The best shape of cluster for the t–J–V model on the chain of linked triangles at n = 1/2

Spin-½ electrons move on an infinite one-dimensional lattice with sites A, B and C in each cell, and the operators c are projected so that no site is doubly occupied. Each cell's bonds, with the far end's cell offset in brackets, are of three types:
  α (in triangles): A–B, B–C, with t = 1, J = 0.4
  β (in triangles): A–C, with t = 1, J = 0.4
  γ (links): C–A(1), with t = 1.5, J = 0.9
Coordination numbers are 3 for A and C, and 2 for B.

  H = Σ_bonds [−t T_ij + V n_i n_j + J(S_i·S_j − (1/4) n_i n_j)],

with T_ij = Σ_σ (c†_iσ c_jσ + h.c.), n_i = n_i↑ + n_i↓ and S_i the spin at i. Here V = 0.5. There are n = 1/2 electrons per site, or 3/2 per cell, and e is the ground-state energy per site.

Which of these clusters of eight sites gives the highest lower bound on e? Sites are named by position, so B1 is site B of cell 1.
  (a) A0 C0 A1 C1 A2 C2 A3 B3
  (b) A0 B0 C0 A1 C1 A2 C2 A3
  (c) A0 C0 A1 C1 A2 B2 C2 A3
  (d) A0 C0 A1 B1 C1 A2 C2 A3
  (e) B0 C0 A1 C1 A2 B2 C2 A3
  (f) B0 C0 A1 B1 C1 A2 C2 A3
  (g) A0 B0 C0 A1 B1 C1 A2 C2
  (h) A0 B0 C0 A1 B1 C1 A2 B2
  (i) C0 A1 B1 C1 A2 B2 C2 A3

Bounds are rounded outwards (lower ones down, upper ones up). Gaps come from the printed numbers.

Averaging a ground state over the lattice's symmetries keeps its energy and gives equivalent terms equal means. The equivalent sites are A ~ C. So if a cluster operator h has the same total coefficient, for each type of term, as one cell of H − μ Σ n_i, then 3e − 1.5μ = ⟨h⟩, which is at least the lowest level λ of h over all sectors of particle number and Sᶻ. Each bound has its own best μ, and a cluster's means refer to a mixture of the lowest states of h with the right density. A cell has two α bonds, one β bond and one γ bond, so with the sites numbered as listed, equal weights are:
cluster | bonds | shape | weight of a bond (α, β, γ) | of a site (A, B)
(a) | α 78, β 12 34 56, γ 23 45 67 | path | 2, 1/3, 1/3 | 2/7, 1
(b) | α 12 23, β 13 45 67, γ 34 56 78 | triangle, five dangling sites | 1, 1/3, 1/3 | 2/7, 1
(c) | α 56 67, β 12 34 57, γ 23 45 78 | triangle, five dangling sites | 1, 1/3, 1/3 | 2/7, 1
(d) | α 34 45, β 12 35 67, γ 23 56 78 | triangle, five dangling sites | 1, 1/3, 1/3 | 2/7, 1
(e) | α 12 56 67, β 34 57, γ 23 45 78 | triangle, five dangling sites | 2/3, 1/2, 1/3 | 1/3, 1/2
(f) | α 12 34 45, β 35 67, γ 23 56 78 | triangle, five dangling sites | 2/3, 1/2, 1/3 | 1/3, 1/2
(g) | α 12 23 45 56, β 13 46 78, γ 34 67 | two triangles, two dangling sites | 1/2, 1/3, 1/2 | 1/3, 1/2
(h) | α 12 23 45 56 78, β 13 46, γ 34 67 | two triangles, two dangling sites | 2/5, 1/2, 1/2 | 2/5, 1/3
(i) | α 23 34 56 67, β 24 57, γ 12 45 78 | two triangles, two dangling sites | 1/2, 1/2, 1/3 | 1/3, 1/2

Upper bounds come from trial states. Uncorrelated sites, filled at random, have energy 59/480. A Fermi sea with one fixed spin direction on each site (a net spin of 0.25 per site) gives e ≤ −0.6646. Matrix-product states of bond dimension 16, 40 and 100 give e ≤ −0.8393, −0.8416 and −0.8420. A gap is the distance from a lower bound to −0.8420, relative to the energy 59/480 + 0.8420 ≈ 0.9649 gained over the uncorrelated sites.

Each bound is at its best μ. N lists the particle numbers in one optimal mixture, with uncertified probabilities.
cluster | equal weights | optimized weights | gap | N | seconds
(a) | −1.1445 | −1.1018 | 27% | 3 (0.02), 4 (0.95), 5 (0.03) | 0.9
(b) | −1.0129 | −0.9371 | 9.9% | 3 (0.08), 4 (0.82), 5 (0.10) | 2
(c) | −0.9682 | −0.9086 | 6.9% | 3 (0.12), 4 (0.75), 5 (0.13) | 1
(d) | −0.9735 | −0.9059 | 6.6% | 4 (0.98), 5 (0.02) | 0.9
(e) | −0.9872 | −0.9086 | 6.9% | 3 (0.04), 4 (0.92), 5 (0.04) | 1
(f) | −0.9766 | −0.8921 | 5.2% | 3 (0.08), 4 (0.82), 5 (0.10) | 1
(g) | −0.9265 | −0.8745 | 3.4% | 3 (0.11), 4 (0.76), 5 (0.13) | 1
(h) | −0.9103 | −0.8742 | 3.3% | 3 (0.024), 4 (0.964), 5 (0.012) | 1
(i) | −0.9312 | −0.8742 | 3.3% | 4 (0.98), 5 (0.02) | 0.5

Clusters (h) and (i) tie for best after optimization, while with equal weights (h) is best. Here a cluster with more bonds always gives the better optimized bound. Reweighting helps (f) most, by 0.0845.

The weights of (a), at μ = 0.13, round to
  h = −2 T_78 − 0.33 T_34 − 0.67 T_56 − 0.09 T_23 − 0.36 T_45 − 1.05 T_67 + 0.8 S_7·S_8 + 0.01 S_1·S_2 + 0.1 S_3·S_4 + 0.29 S_5·S_6 + 0.04 S_2·S_3 + 0.49 S_4·S_5 + 0.37 S_6·S_7 + 0.8 n_7 n_8 − 0.03 n_3 n_4 + 0.43 n_5 n_6 + 0.02 n_2 n_3 + 0.23 n_4 n_5 + 0.025 n_6 n_7 + 0.03 n_3 + 0.04 n_4 − 0.17 n_5 − 0.1 n_6 − 0.06 n_7 − 0.13 n_8.
With 0, 1, 2, … electrons the lowest levels are about 0.00, −2.38, −3.23, −3.499, −3.501, −3.503, −3.24, −2.48, −0.01. The proved minimum gives e ≥ [−3.5029 + 0.13 × 1.5]/3 ≥ −1.1027. A separate certificate, not shown, has less rounded coefficients, and its own minimum over all particle numbers gives −1.1018.

For (h), at μ = 0.29, h is the sum over rows of the coefficient times the average of the operators.
operators | equal share | mean at equal shares (uncertified) | optimized coefficient, rounded
T_ij on α bonds, total −2:
  T_12 | 1/5 | 0.76 | 0.03
  T_23 | 1/5 | 0.56 | −0.69
  T_45 | 1/5 | 0.55 | −0.86
  T_56 | 1/5 | 0.66 | −0.37
  T_78 | 1/5 | 0.75 | −0.11
T_ij on β bonds, total −1:
  T_13 | 1/2 | 0.59 | −0.42
  T_46 | 1/2 | 0.47 | −0.58
T_ij on γ bonds, total −1.5:
  T_34 | 1/2 | 0.65 | −1.25
  T_67 | 1/2 | 0.62 | −0.25
S_i·S_j on α bonds, total 0.8:
  S_1·S_2 | 1/5 | −0.10 | −0.28
  S_2·S_3 | 1/5 | −0.15 | 0.46
  S_4·S_5 | 1/5 | −0.07 | 0.68
  S_5·S_6 | 1/5 | −0.09 | −0.06
  S_7·S_8 | 1/5 | −0.07 | 0
n_i n_j on α bonds, total 0.8:
  n_1 n_2 | 1/5 | 0.13 | 0.31
  n_2 n_3 | 1/5 | 0.23 | 0.15
  n_4 n_5 | 1/5 | 0.15 | 0.34
  n_5 n_6 | 1/5 | 0.13 | 0.27
  n_7 n_8 | 1/5 | 0.12 | −0.27
S_i·S_j on β bonds, total 0.4:
  S_1·S_3 | 1/2 | −0.13 | 0.27
  S_4·S_6 | 1/2 | −0.08 | 0.13
n_i n_j on β bonds, total 0.4:
  n_1 n_3 | 1/2 | 0.20 | 0.18
  n_4 n_6 | 1/2 | 0.20 | 0.22
S_i·S_j on γ bonds, total 0.9:
  S_3·S_4 | 1/2 | −0.06 | 0.83
  S_6·S_7 | 1/2 | −0.10 | 0.07
n_i n_j on γ bonds, total 0.275:
  n_3 n_4 | 1/2 | 0.15 | 0.14
  n_6 n_7 | 1/2 | 0.17 | 0.135
n_i on A and C, total −0.58:
  n_1 | 1/5 | 0.50 | −0.29
  n_3 | 1/5 | 0.52 | 0.05
  n_4 | 1/5 | 0.48 | −0.06
  n_6 | 1/5 | 0.50 | −0.35
  n_7 | 1/5 | 0.52 | 0.07
n_i on B, total −0.29:
  n_2 | 1/3 | 0.52 | −0.25
  n_5 | 1/3 | 0.44 | −0.18
  n_8 | 1/3 | 0.50 | 0.14
The levels are about 0.00, −1.90, −2.85, −3.055, −3.058, −3.058, −2.95, −2.20, −0.56. The proved minimum gives e ≥ [−3.0585 + 0.29 × 1.5]/3 = −0.8745. A separate certificate with less rounded coefficients gives −0.8742. Equal weights let ⟨T_12⟩ exceed ⟨T_45⟩ by 0.21, and the optimum brings both to about 0.64.

The gap 0.0322 of (h) splits among the terms of H by the difference of their uncertified means:
term | coefficient per site | mean in the bound | in the best trial state | part of the gap
T_ij on α bonds | −2/3 | 0.6364 | 0.6255 | 0.0073
T_ij on β bonds | −1/3 | 0.4993 | 0.4960 | 0.0011
T_ij on γ bonds | −0.5 | 0.6150 | 0.5800 | 0.0175
S_i·S_j on α bonds | 4/15 | −0.1026 | −0.1000 | 0.0007
n_i n_j on α bonds | 4/15 | 0.1602 | 0.1669 | 0.0018
S_i·S_j on β bonds | 2/15 | −0.1025 | −0.1034 | −0.0001
n_i n_j on β bonds | 2/15 | 0.2216 | 0.2140 | −0.0010
S_i·S_j on γ bonds | 0.3 | −0.0776 | −0.0613 | 0.0049
n_i n_j on γ bonds | 11/120 | 0.1755 | 0.1752 | −0.00003

Two shapes can share H, each adding its own λ. Pairing (h) with (a), (b), (c), (d), (e), (f), (g) or (i) gains nothing at this precision.

Result: −0.8742 ≤ e ≤ −0.8420, a gap of 3.3%. The lower bound comes from the separate certificate for cluster (h). The best mean-field energy found, −0.6646, is too high by 0.1774 to 0.2096.

With J and V set to zero, the optimized bounds become (a) −1.0930, (b) −0.9722, (c) −0.9373, (d) −0.9353, (e) −0.9373, (f) −0.9294, (g) −0.9082, (h) −0.9082 and (i) −0.9077, so now (i) is best.